Temple's inequality by Wick ordering in two dimensions

(a) A particle in two dimensions has H = −∇² + V with V = x²y² + y⁴/4 + xy²/5 + x² + 4y² (ħ²/2m = 1). E₀ is its lowest energy. Enclose E₀ from the mean and variance of H in a Gaussian.
(b) As in (a), with V = x²y² + y⁴/4 + xy²/5 + 4x² + 4y².

Bounds are rounded outwards (lower ones down, upper ones up), and energy variances are rounded up. Gaps and percentages come from the rounded numbers as printed.

(a) The ground state is unchanged by every reversal of coordinates that keeps V; let E₁ be the next such level. With V₀ = x² + 4y²,
  V − V₀ = (1/4)(y² − 2/3)² + (xy + y/10)² + 97y²/300 − 1/9
V₀'s first such excited state is the one that grows as x times its Gaussian, at 1 + 2 + 2 = 5, so E₁ ≥ 5 − 1/9 = 44/9 = ρ. If E₁ ≥ ρ, then (H − E₀)(H − ρ) ≥ 0, so a state of mean energy η < ρ and variance σ² gives Temple's bounds η − σ²/(ρ − η) ≤ E₀ ≤ η.

If a Gaussian φ² gives x the variance α, the Wick powers :x²: = x² − α, :x³: = x³ − 3αx and :x⁴: = x⁴ − 6αx² + 3α² are orthogonal, with ⟨(:xⁿ:)²⟩ = n!αⁿ. Mixed powers are their products. In them, the constant term of Hφ/φ is η and the rest gives σ².

Take φ = e^(−x²/2 − y²), with variances (1/2, 1/4). Then
  Hφ/φ = x²y² + y⁴/4 + xy²/5 + 3
    = :x²y²: + (1/4):y⁴: + (1/5):xy²: + (1/4):x²: + (7/8):y²: + (1/20):x: + 203/64
  σ² = (1/16) + (1/4)²(3/32) + (1/5)²(1/16) + (1/4)²(1/2) + (7/8)²(1/8) + (1/20)²(1/2) ≤ 0.2
with 48% of that from :y²:. So η = 203/64 and E₀ ≥ 203/64 − 0.2/(44/9 − 203/64) > 3.055.

Take φ = e^(−9x²/16 − 9y²/8), with variances (4/9, 2/9). Then
  Hφ/φ = x²y² + y⁴/4 + xy²/5 − 17x²/64 − 17y²/16 + 27/8
    = :x²y²: + (1/4):y⁴: + (1/5):xy²: − (25/576):x²: − (41/144):y²: + (2/45):x: + 4091/1296
  σ² = (256/6561) + (1/4)²(128/2187) + (1/5)²(32/729) + (25/576)²(32/81) + (41/144)²(8/81) + (2/45)²(4/9) ≤ 0.0541
with 72% of that from :x²y²:. So η = 4091/1296 and E₀ ≥ 4091/1296 − 0.0541/(44/9 − 4091/1296) > 3.125.

So 3.125 ≤ E₀ ≤ 3.157, a gap of 1.0% of the zero-point energy. Numerically (uncertified) E₀ ≈ 3.1520. On the same scale the lower bounds 3.055 and 3.125 miss it by 3.1% and 0.86%, and the upper bounds 3.172 and 3.157 by 0.63% and 0.16%.

(b) With V₀ = 4x² + 4y²,
  V − V₀ = (1/4)(y² − 1)² + (xy + y/10)² + 49y²/100 − 1/4
V₀'s first such excited state is the one that grows as x times its Gaussian, at 2 + 2 + 4 = 8, so E₁ ≥ 8 − 1/4 = 31/4 = ρ.

Take φ = e^(−x² − y²), with variances (1/4, 1/4). Then
  Hφ/φ = x²y² + y⁴/4 + xy²/5 + 4
    = :x²y²: + (1/4):y⁴: + (1/5):xy²: + (1/4):x²: + (5/8):y²: + (1/20):x: + 263/64
  σ² = (1/64) + (1/4)²(3/32) + (1/5)²(1/32) + (1/4)²(1/8) + (5/8)²(1/8) + (1/20)²(1/4) ≤ 0.08
with 61% of that from :y²:. So η = 263/64 and E₀ ≥ 263/64 − 0.08/(31/4 − 263/64) > 4.0874.

Take φ = e^(−25x²/24 − 13y²/12), with variances (6/25, 3/13). Then
  Hφ/φ = x²y² + y⁴/4 + xy²/5 − 49x²/144 − 25y²/36 + 17/4
    = :x²y²: + (1/4):y⁴: + (1/5):xy²: − (205/1872):x²: − (1267/11700):y²: + (3/65):x: + 27739/6760
  σ² = (1296/105625) + (1/4)²(1944/28561) + (1/5)²(108/4225) + (205/1872)²(72/625) + (1267/11700)²(18/169) + (3/65)²(6/25) ≤ 0.0207
with 59% of that from :x²y²:. So η = 27739/6760 and E₀ ≥ 27739/6760 − 0.0207/(31/4 − 27739/6760) > 4.0977.

So 4.0977 ≤ E₀ ≤ 4.1035, a gap of 0.14% of the zero-point energy. Numerically (uncertified) E₀ ≈ 4.10195. On the same scale the lower bounds 4.0874 and 4.0977 miss it by 0.35% and 0.10%, and the upper bounds 4.1094 and 4.1035 by 0.18% and 0.038%.